Sharing the field among bonds: the XYZ model in a field on the complete bipartite graph of 2 + 3 sites

Each site has a spin ½ with Pauli matrices X, Y, Z, and a string is a product of these. Enclose the lowest eigenvalue E₀ of
  (a) H = −4X₁X₃ − Z₁Z₃ − 3X₁X₄ − Y₁Y₄ − 2X₁X₅ − Y₁Y₅ − 4X₂X₃ − Z₂Z₃ − 2X₂X₄ − Y₂Y₄ − 3X₂X₅ − Y₂Y₅ − 8Z₁ − 8Z₂ − 3Z₃ − 3Z₄ − 3Z₅
  (b) H = 2X₁X₃ − 2Y₁Y₃ − Z₁Z₃ + 2X₁X₄ − 2Y₁Y₄ − Z₁Z₄ + 2X₁X₅ − 2Y₁Y₅ − Z₁Z₅ + 2X₂X₃ − 2Y₂Y₃ − Z₂Z₃ + 2X₂X₄ − 2Y₂Y₄ − Z₂Z₄ + 2X₂X₅ − 2Y₂Y₅ − Z₂Z₅ − 8Z₁ − 8Z₂ − 8Z₃ − 8Z₄ − 8Z₅

Bounds are rounded outwards (lower ones down, upper ones up). Percentages come from the rounded numbers as printed.

(a) Giving each term its own lowest eigenvalue, E₀ ≥ −49. On one bond, ZZ = q = ±1 is conserved, so YY = −qXX and the second Z is q times the first. That leaves two anticommuting strings, so xXX + yYY + zZZ with fields −b and −b′ has the lowest level qz − √((x − qy)² + (b + qb′)²), listed below for q = 1 and then −1. Each site's field may be divided among its bonds so as to raise the total. Split H into the left sides of
  −4X₁X₃ − Z₁Z₃ − (7/2)Z₁ − 2Z₃ ≥ min(−1 − √(4² + (11/2)²), 1 − √(4² + (3/2)²)) = −1 − √185/2
  −3X₁X₄ − Y₁Y₄ − 3Z₁ − Z₄ ≥ min(−√(2² + 4²), −√(4² + 2²)) = −2√5
  −2X₁X₅ − Y₁Y₅ − (3/2)Z₁ − (3/2)Z₅ ≥ min(−√(1² + 3²), −√(3² + 0²)) = −√10
  −4X₂X₃ − Z₂Z₃ − 5Z₂ − Z₃ ≥ min(−1 − √(4² + 6²), 1 − √(4² + 4²)) = −1 − 2√13
  −2X₂X₄ − Y₂Y₄ − Z₂ − 2Z₄ ≥ min(−√(1² + 3²), −√(3² + 1²)) = −√10
  −3X₂X₅ − Y₂Y₅ − 2Z₂ − (3/2)Z₅ ≥ min(−√(2² + (7/2)²), −√(4² + (1/2)²)) = −√65/2
So E₀ ≥ −2 − 2√5 − 2√10 − 2√13 − √65/2 − √185/2 ≥ −30.8397.

For an upper bound, start from the state with Z₁ = Z₂ = Z₃ = Z₄ = Z₅ = 1. With c = cos θ and s = sin θ, U = exp(iθG/2) has U†PU = cP + i·sPG if P anticommutes with G. Apply U in turn for
  G = Y₁X₃, c₁ = 24/25, s₁ = −7/25
  G = Y₂X₃, c₂ = 24/25, s₂ = −7/25
Only products of the fixed strings have nonzero means in the starting state, so ⟨X₁X₃⟩ = −s₁ = 7/25, ⟨Z₁Z₃⟩ = ⟨Z₂⟩ = c₂ = 24/25, ⟨X₁X₄⟩ = ⟨Y₁Y₄⟩ = ⟨X₁X₅⟩ = ⟨Y₁Y₅⟩ = ⟨X₂X₄⟩ = ⟨Y₂Y₄⟩ = ⟨X₂X₅⟩ = ⟨Y₂Y₅⟩ = 0, ⟨X₂X₃⟩ = −s₂ = 7/25, ⟨Z₂Z₃⟩ = ⟨Z₁⟩ = c₁ = 24/25, ⟨Z₃⟩ = c₁c₂ = 576/625, ⟨Z₄⟩ = ⟨Z₅⟩ = 1. This gives ⟨H⟩ = −4·(7/25) − 24/25 − 4·(7/25) − 24/25 − 8·(24/25) − 8·(24/25) − 3·(576/625) − 3 − 3 = −28.2848.

Hence −30.8397 ≤ E₀ ≤ −28.2848, a gap of 9.0% of the trial energy's depth below the spectrum's mean (at 0). Numerically (uncertified) E₀ ≈ −29.3273, so the lower bound has 59% of the slack.

(b) Term by term, E₀ ≥ −70. Split H into the left sides of
  2X₁X₃ − 2Y₁Y₃ − Z₁Z₃ − 3Z₁ − 4Z₃ ≥ min(−1 − √(4² + 7²), 1 − √(0² + 1²)) = −1 − √65
  2X₁X₄ − 2Y₁Y₄ − Z₁Z₄ − (5/2)Z₁ − 4Z₄ ≥ min(−1 − √(4² + (13/2)²), 1 − √(0² + (3/2)²)) = −1 − √233/2
  2X₁X₅ − 2Y₁Y₅ − Z₁Z₅ − (5/2)Z₁ − 4Z₅ ≥ −1 − √233/2
  2X₂X₃ − 2Y₂Y₃ − Z₂Z₃ − 3Z₂ − 4Z₃ ≥ −1 − √65
  2X₂X₄ − 2Y₂Y₄ − Z₂Z₄ − (5/2)Z₂ − 4Z₄ ≥ −1 − √233/2
  2X₂X₅ − 2Y₂Y₅ − Z₂Z₅ − (5/2)Z₂ − 4Z₅ ≥ −1 − √233/2
So E₀ ≥ −6 − 2√65 − 2√233 ≥ −52.6532.

For an upper bound, start from the state with Z₁ = Z₂ = Z₃ = Z₄ = Z₅ = 1. Apply U in turn for
  G = Y₂X₄, c₁ = 40/41, s₁ = 9/41
  G = X₁Y₃, c₂ = 40/41, s₂ = 9/41
  G = Y₂X₅, c₃ = 40/41, s₃ = 9/41
  G = X₁Y₅, c₄ = 40/41, s₄ = 9/41
Then ⟨X₁X₃⟩ = −s₂ = −9/41, ⟨Y₁Y₃⟩ = s₂c₄ = 360/1681, ⟨Z₁Z₃⟩ = c₄ = 40/41, ⟨X₁X₄⟩ = ⟨X₂X₃⟩ = ⟨Y₂Y₃⟩ = 0, ⟨Y₁Y₄⟩ = s₁c₂s₃s₄ = 29160/2825761, ⟨Z₁Z₄⟩ = c₁c₂c₄ = 64000/68921, ⟨X₁X₅⟩ = −c₃s₄ = −360/1681, ⟨Y₁Y₅⟩ = c₂s₄ = 360/1681, ⟨Z₁Z₅⟩ = c₂c₃ = 1600/1681, ⟨Z₂Z₃⟩ = c₁c₂c₃ = 64000/68921, ⟨X₂X₄⟩ = −s₁c₃ = −360/1681, ⟨Y₂Y₄⟩ = s₁ = 9/41, ⟨Z₂Z₄⟩ = c₃ = 40/41, ⟨X₂X₅⟩ = −c₁s₃c₄ = −14400/68921, ⟨Y₂Y₅⟩ = s₃ = 9/41, ⟨Z₂Z₅⟩ = c₁c₄ = 1600/1681, ⟨Z₁⟩ = c₂c₄ = 1600/1681, ⟨Z₂⟩ = c₁c₃ = 1600/1681, ⟨Z₃⟩ = c₂ = 40/41, ⟨Z₄⟩ = c₁ = 40/41, ⟨Z₅⟩ = c₃c₄ = 1600/1681. This gives ⟨H⟩ = 2·(−9/41) − 2·(360/1681) − 40/41 − 2·(29160/2825761) − 64000/68921 + 2·(−360/1681) − 2·(360/1681) − 1600/1681 − 64000/68921 + 2·(−360/1681) − 2·(9/41) − 40/41 + 2·(−14400/68921) − 2·(9/41) − 1600/1681 − 8·(1600/1681) − 8·(1600/1681) − 8·(40/41) − 8·(40/41) − 8·(1600/1681) ≤ −47.6341.

Hence −52.6532 ≤ E₀ ≤ −47.6341, a gap of 11% of the trial energy's depth below the spectrum's mean (at 0). Numerically E₀ ≈ −48.4828, so the lower bound has 83% of the slack.